Heisenberg network of seven spins with a staggered mode

With Pauli matrices X, Y, Z, and no cut-off on the quanta, whose energy is the unit,
H = h + a†a + gV(a + a†), g = 0.2,
h = Z₁ + Z₂ + Z₃ + Z₄ + Z₅ + Z₆ + Z₇ + 0.5(X₁X₂ + Y₁Y₂ + Z₁Z₂ + X₂X₃ + Y₂Y₃ + Z₂Z₃ + X₂X₅ + Y₂Y₅ + Z₂Z₅ + X₂X₇ + Y₂Y₇ + Z₂Z₇ + X₃X₄ + Y₃Y₄ + Z₃Z₄ + X₃X₆ + Y₃Y₆ + Z₃Z₆ + X₄X₅ + Y₄Y₅ + Z₄Z₅ + X₅X₆ + Y₅Y₆ + Z₅Z₆),
V = Z₁ − Z₂ + Z₃ − Z₄ + Z₅ − Z₆ + Z₇.
Enclose the lowest energy E.

Bounds are rounded outwards (lower ones down, upper ones up). Gaps come from the printed numbers.

h has the lowest level −8.102. With |A|² = A†A, dropping |a + gV|² leaves h − 0.04V² ≥ −8.651, where
V² = 7 − 2(Z₁Z₂ − Z₁Z₃ + Z₁Z₄ − Z₁Z₅ + Z₁Z₆ − Z₁Z₇ + Z₂Z₃ − Z₂Z₄ + Z₂Z₅ − Z₂Z₆ + Z₂Z₇ + Z₃Z₄ − Z₃Z₅ + Z₃Z₆ − Z₃Z₇ + Z₄Z₅ − Z₄Z₆ + Z₄Z₇ + Z₅Z₆ − Z₅Z₇ + Z₆Z₇).
The bound ignores the commutators
C = [h, V] = 2i(X₁Y₂ − Y₁X₂ − X₂Y₃ + Y₂X₃ − X₂Y₅ + Y₂X₅ − X₂Y₇ + Y₂X₇ + X₃Y₄ − Y₃X₄ + X₃Y₆ − Y₃X₆ − X₄Y₅ + Y₄X₅ + X₅Y₆ − Y₅X₆),
D = [V, C] = −8(X₁X₂ + Y₁Y₂ + X₂X₃ + Y₂Y₃ + X₂X₅ + Y₂Y₅ + X₂X₇ + Y₂Y₇ + X₃X₄ + Y₃Y₄ + X₃X₆ + Y₃Y₆ + X₄X₅ + Y₄Y₅ + X₅X₆ + Y₅Y₆),
C†C = 64 − 8(Z₁Z₂ − X₁X₃ − Y₁Y₃ − X₁X₅ − Y₁Y₅ − X₁X₇ − Y₁Y₇ + Z₂Z₃ + Z₂Z₅ + Z₂Z₇ + Z₃Z₄ + Z₃Z₆ − X₃X₇ − Y₃Y₇ + Z₄Z₅ + Z₅Z₆ − X₅X₇ − Y₅Y₇) + 16(X₂X₄ + Y₂Y₄ + X₂X₆ + Y₂Y₆ + X₄X₆ + Y₄Y₆) + 24(X₃X₅ + Y₃Y₅) + 8(X₁Y₂X₃Y₄ − X₁Y₂Y₃X₄ − Y₁X₂X₃Y₄ + Y₁X₂Y₃X₄ + X₁Y₂X₃Y₆ − X₁Y₂Y₃X₆ − Y₁X₂X₃Y₆ + Y₁X₂Y₃X₆ − X₁Y₂X₄Y₅ + X₁Y₂Y₄X₅ + Y₁X₂X₄Y₅ − Y₁X₂Y₄X₅ + X₁Y₂X₅Y₆ − X₁Y₂Y₅X₆ − Y₁X₂X₅Y₆ + Y₁X₂Y₅X₆ − X₂X₃Y₄Y₅ − X₂Y₃Y₄X₅ − Y₂X₃X₄Y₅ − Y₂Y₃X₄X₅ − X₂X₃Y₄Y₇ + X₂Y₃X₄Y₇ + Y₂X₃Y₄X₇ − Y₂Y₃X₄X₇ − X₂X₃Y₅Y₆ − X₂Y₃X₅Y₆ − Y₂X₃Y₅X₆ − Y₂Y₃X₅X₆ − X₂X₃Y₆Y₇ + X₂Y₃X₆Y₇ + Y₂X₃Y₆X₇ − Y₂Y₃X₆X₇ + X₂X₄Y₅Y₇ − X₂Y₄X₅Y₇ − Y₂X₄Y₅X₇ + Y₂Y₄X₅X₇ − X₂X₅Y₆Y₇ + X₂Y₅X₆Y₇ + Y₂X₅Y₆X₇ − Y₂Y₅X₆X₇ − X₃X₄Y₅Y₆ − X₃Y₄Y₅X₆ − Y₃X₄X₅Y₆ − Y₃Y₄X₅X₆) + 16(X₂Y₃X₄Y₅ + Y₂X₃Y₄X₅ + X₂Y₃Y₅X₆ + Y₂X₃X₅Y₆ + X₃Y₄X₅Y₆ + Y₃X₄Y₅X₆).

Eigenstates have ⟨[H, Va]⟩ = ⟨(C − V)a − gV²⟩ = 0. Adding cg times this and its adjoint turns the square into |a + g(1 − c)V − gcC|², and leaves h − g²[(1 + c²)V² − c(1 − c)D + c²C†C]. Its lowest level, a lower bound on E for any c, is at least −8.562 at c = 0.05, −8.513 at 0.1, −8.505 at 0.15, −8.541 at 0.2 and −8.624 at 0.25 (near the best of eleven values tried, 60 ms in all). For c = 0.15 the operator is
h − 0.0409V² + 0.0051D − 0.0009C†C.

The adiabatic bound works with the coordinate q = (a + a†)/2 instead. The zero-point energy of an oscillator of frequency κ gives a†a ≥ (1 − κ²)q² − (1 − κ)/2, and what is left can be minimized at each q. The lowest level of h + 0.4qV is concave in q, so it lies above its chords, and its slope is at most 2.8 in size. At q = −1.6, −1.4, …, 1.6 it is at least −8.78, −8.481, −8.203, −8.016, −7.964, −7.944, −7.959, −8.012, −8.103, −8.23, −8.391, −8.583, −8.909, −9.355, −9.818, −10.294, −10.78. With κ = 0.15 the worst piece is −6.962 − 2.38q + 0.9775q² − 0.425, at q ≈ 1.217, so E ≥ −8.836. A finer and wider grid gives −8.836 at κ = 0.15, and a coherent state at q = 1.15 gives E ≤ −8.378.

Ritz gives −8.260 with 1 quantum, −8.301 with 2, −8.383 with 4 and −8.42036 with 8. From below, E ≥ x if every 128×128 pivot Fₙ = h + n − x − (n + 1)g²VFₙ₊₁⁻¹V is positive, where a completed square shows Fₙ ≥ n/2 for large n. With that and Ritz at 20 quanta, E is in [−8.4205379, −8.4205378] (0.3 s). Relative to the shift from h's level (≈ 0.319) the gaps are 72% (square), 26% (commutator) and 130% (adiabatic).

uncertified means | h | V² | D | C†C
lowest level at c = 0 | −7.29 | 34.01 | 54.38 | 95.44
at c = 0.15 | −7.17 | 36.64 | 49.66 | 102.07
Ritz state, with ⟨a†a⟩ ≈ 1.3 | −7.05 | 37.78 | 46.79 | 115.36

As g varies, with the lower bounds on the left:
g | square | commutator (c) | adiabatic (κ) | E | coherent state
0.05 | −8.131 | −8.117 (0.15) | −8.180 (0.92) | [−8.113, −8.112] | −8.106
0.1 | −8.216 | −8.164 (0.15) | −8.278 (0.8) | [−8.145, −8.144] | −8.123
0.15 | −8.365 | −8.249 (0.15) | −8.418 (0.6) | [−8.207, −8.206] | −8.157
0.2 | −8.651 | −8.505 (0.15) | −8.836 (0.15) | [−8.421, −8.420] | −8.378
0.3 | −10.579 | −10.434 (0.1) | −10.836 (0.05) | [−10.371, −10.370] | −10.349
0.4 | −13.662 | −13.540 (0.05) | −13.977 (0.05) | [−13.494, −13.493] | −13.482